A donor in a parabolic dot

The confinement has ω_x = 0.25, ω_y = 0.25 and ω_z = 1. In effective atomic units and without spin, H = ½p² + 0.03125x² + 0.03125y² + ½z² − 1/r. Enclose E, the lowest level with L_z = m = 0 and odd parity under z → −z, in the 3D continuum.

Bounds, including intermediate ones, are rounded outwards (lower ones down, upper ones up). Gaps and percentages come from the printed numbers.

Expanded, H = H₀ − 1/r with H₀ = ½p² + 0.03125ρ² + ½z², where ρ² = x² + y². Its transverse frequency is 0.25. Its spectrum in the sector starts at E₀ = 0.25 + 1.5·1 = 1.75.

Dropping the harmonic terms leaves the Coulomb level n = 2, so E ≥ −1/8. Giving 0.17p² to the attraction puts its level n = 2 at −0.125/0.34. Then H₀ − 0.17p² starts at 1.75·√0.66 ≥ 1.4217. Together, E ≥ 1.0540. From above, the trial function r e^(−λr) with nℓ = 2p has ⟨H⟩ = 0.5λ² − 0.5λ + (75/32)/λ², and λ = 1.6 gives E ≤ 1.3956.

To prove E ≥ ε, show that H − ε has no negative eigenvalue. For a share t of the kinetic energy, write H − ε = [t(p² + λ²)/2 − 1/r] + W. The bracket is diagonal in the Sturmians, which are Coulomb functions with the common exponent λ and ⟨1/r⟩ = 1. Its entries are tλn − 1, with n = radial nodes + ℓ + 1, so only the first few are negative. If W ≥ 0, then W ≥ WP(PWP)⁻¹PW for any projector P (Aronszajn), and with P on a few Sturmians that leaves a finite matrix. For one function φ, with w = ⟨s, Wφ⟩ on each Sturmian s, the determinant changes sign, so that one negative eigenvalue is lifted, if ⟨φ, Wφ⟩ + Σw²/(tλn − 1) < 0. Sturmians left out of a table have w = 0.

Take t = 0.247, λ = 1.8 and ε = 1.112. Then H₀ − 0.1235p² starts at 1.75·√0.753 ≥ 1.5185. That is at least ε + tλ²/2 = 1.51214, so W ≥ 0. For the single Sturmian φ with nℓ = 2p,
  Wφ = [2.7108/r − 2.732 + 0.03125ρ² + ½z²]φ.
The table has each operator's element between s and φ at λ = 1. By scaling, w is their sum with the weights −2.732/1.8 ≈ −1.5178, 0.03125/1.8³ ≈ 0.0053584 and 0.5/1.8³ ≈ 0.085734, plus 2.7108 for s = φ.
s (nℓ) | overlap | ρ² | z² | w | tλn − 1 | w²/(tλn − 1)
2p | 2 | 6 | 9 | 0.4790 | −0.1108 | −2.071
3p | −1 | −9 | −27/2 | 0.3122 | 0.3338 | 0.2920
4p | 0 | 9√10/5 | 27√10/10 | 0.7625 | 0.7784 | 0.7469
4f | 0 | −12√10/5 | 12√10/5 | 0.6100 | 0.7784 | 0.4780
5p | 0 | −3√5/5 | −9√5/10 | −0.1797 | 1.223 | 0.02640
5f | 0 | 6√5/5 | −6√5/5 | −0.2157 | 1.223 | 0.03804
The last column and ⟨φ, Wφ⟩ = 0.4790 add up to −0.011 < 0. That lifts the bracket's only negative entry, so E ≥ 1.112.

A mixture φ = Σ c·s does better, at t = 0.24, λ = 1.8 and ε = 1.129. Then H₀ − 0.12p² starts at 1.75·√0.76 ≥ 1.5256. That covers ε + tλ²/2 = 1.5178. With ⟨X⟩ for ⟨s, Xφ⟩ at λ = 1.8,
  w = ⟨s, Wφ⟩ = 1.368·n·c − 2.749⟨1⟩ + 0.03125⟨ρ²⟩ + 0.5⟨z²⟩.
s (nℓ) | c | ⟨1⟩ | ⟨ρ²⟩ | ⟨z²⟩ | w | tλn − 1 | w²/(tλn − 1)
2p | 15 | 17.778 | 18.844 | 25.012 | 5.263 | −0.136 | −203.7
3p | −2 | −10.788 | −29.752 | −36.494 | 2.271 | 0.296 | 17.42
4p | −1 | −0.46540 | 18.227 | 17.053 | 4.903 | 0.728 | 33.02
4f | −1 | −2.2222 | −29.456 | 14.024 | 6.728 | 0.728 | 62.18
5p | 0 | 1.1785 | −0.96964 | 5.8203 | −0.3598 | 1.16 | 0.11
5f | 0 | 0.78567 | 13.343 | 3.0254 | −0.2301 | 1.16 | 0.046
6p | 0 | 0 | −3.457 | −7.935 | −4.076 | 1.592 | 10.44
6f | 0 | 0 | 0.4485 | −8.165 | −4.068 | 1.592 | 10.39
6h | 0 | 0 | 5.797 | −5.797 | −2.717 | 1.592 | 4.637
7p | 0 | 0 | 1.043 | 2.000 | 1.033 | 2.024 | 0.53
7f | 0 | 0 | −1.002 | 2.411 | 1.174 | 2.024 | 0.6810
7h | 0 | 0 | −1.6734 | 1.6734 | 0.7844 | 2.024 | 0.30
Here Σ cw = 62.77 and the last column sums to −63.95. Their total is negative, so E ≥ 1.129.

Now P takes all Sturmians with n ≤ N. The upper bound is Rayleigh–Ritz's in the same shells, with its own λ, and both are checked in interval arithmetic.
N | functions | λ | t | lower | upper | gap/binding | seconds, given λ
2 | 1 | 1.9 | 0.231 | 1.114 | 1.40 | 0.47 | 0.009
3 | 2 | 2.5 | 0.155 | 1.124 | 1.30 | 0.29 | 0.01
4 | 4 | 2 | 0.2085 | 1.1396 | 1.185 | 0.075 | 0.01
6 | 9 | 2 | 0.2068 | 1.1449 | 1.1533 | 0.014 | 0.02
8 | 16 | 2.5 | 0.1493 | 1.14737 | 1.14860 | 0.0020 | 0.01
11 | 30 | 3 | 0.1115 | 1.147725 | 1.147802 | 1.3e-4 | 0.02
15 | 56 | 4 | 0.06774 | 1.1477464 | 1.14774882 | 4.0e-6 | 0.04
21 | 110 | 4 | 0.067 | 1.147747893 | 1.147747910 | 2.8e-8 | 0.03
The binding energy obeys 0.602252090 ≤ E₀ − E ≤ 0.602252107, and relative gaps use its lower end. The earlier lower bounds fall short of the best upper one by 211% (free atom), 16% (shared kinetic energy), 5.9% (one-function projection) and 3.1% (mixture). For a host like InAs (mass 0.023, permittivity 15) the energy unit is 2.78 meV, so this level lies about 1.67 meV below E₀.

Keeping only the lowest angular momenta, at N = 11 and the same λ, with t searched afresh:
max ℓ | its weight in ψ at N = 21 (uncertified) | lower | upper
1 | 0.8987 | 1.128 | 1.27
3 | 0.0917 | 1.1459 | 1.167
5 | 0.0087 | 1.14751 | 1.1505
7 | 8.2e-4 | 1.147711 | 1.14812

The best Ritz function's moments (uncertified), with the first trial's in brackets, are ⟨1/r⟩ ≈ 0.672 (0.800), ⟨ρ²⟩ ≈ 2.18 (1.17) and ⟨z²⟩ ≈ 1.35 (1.76).

Varying a factor on the confining frequencies:
factor | E₀ | binding at least | at most
0.3 | 0.525 | 0.36152 | 0.36153
0.7 | 1.225 | 0.51520 | 0.51525
1 | 1.75 | 0.60225 | 0.60226
1.4 | 2.45 | 0.69989 | 0.69990

The sector's lowest level of H + gρ² is concave in g, and its slope is the mean ⟨ρ²⟩. So the chords between lower bounds at ±g and E ≤ 1.147747910 enclose that mean.
g | lower at g | lower at −g | mean ≥ | ≤
0.009 | 1.166772048 | 1.127323184 | 2.11 | 2.27
0.0009 | 1.149707305 | 1.145774622 | 2.177 | 2.193
0.00009 | 1.147944452 | 1.147551195 | 2.1838 | 2.1858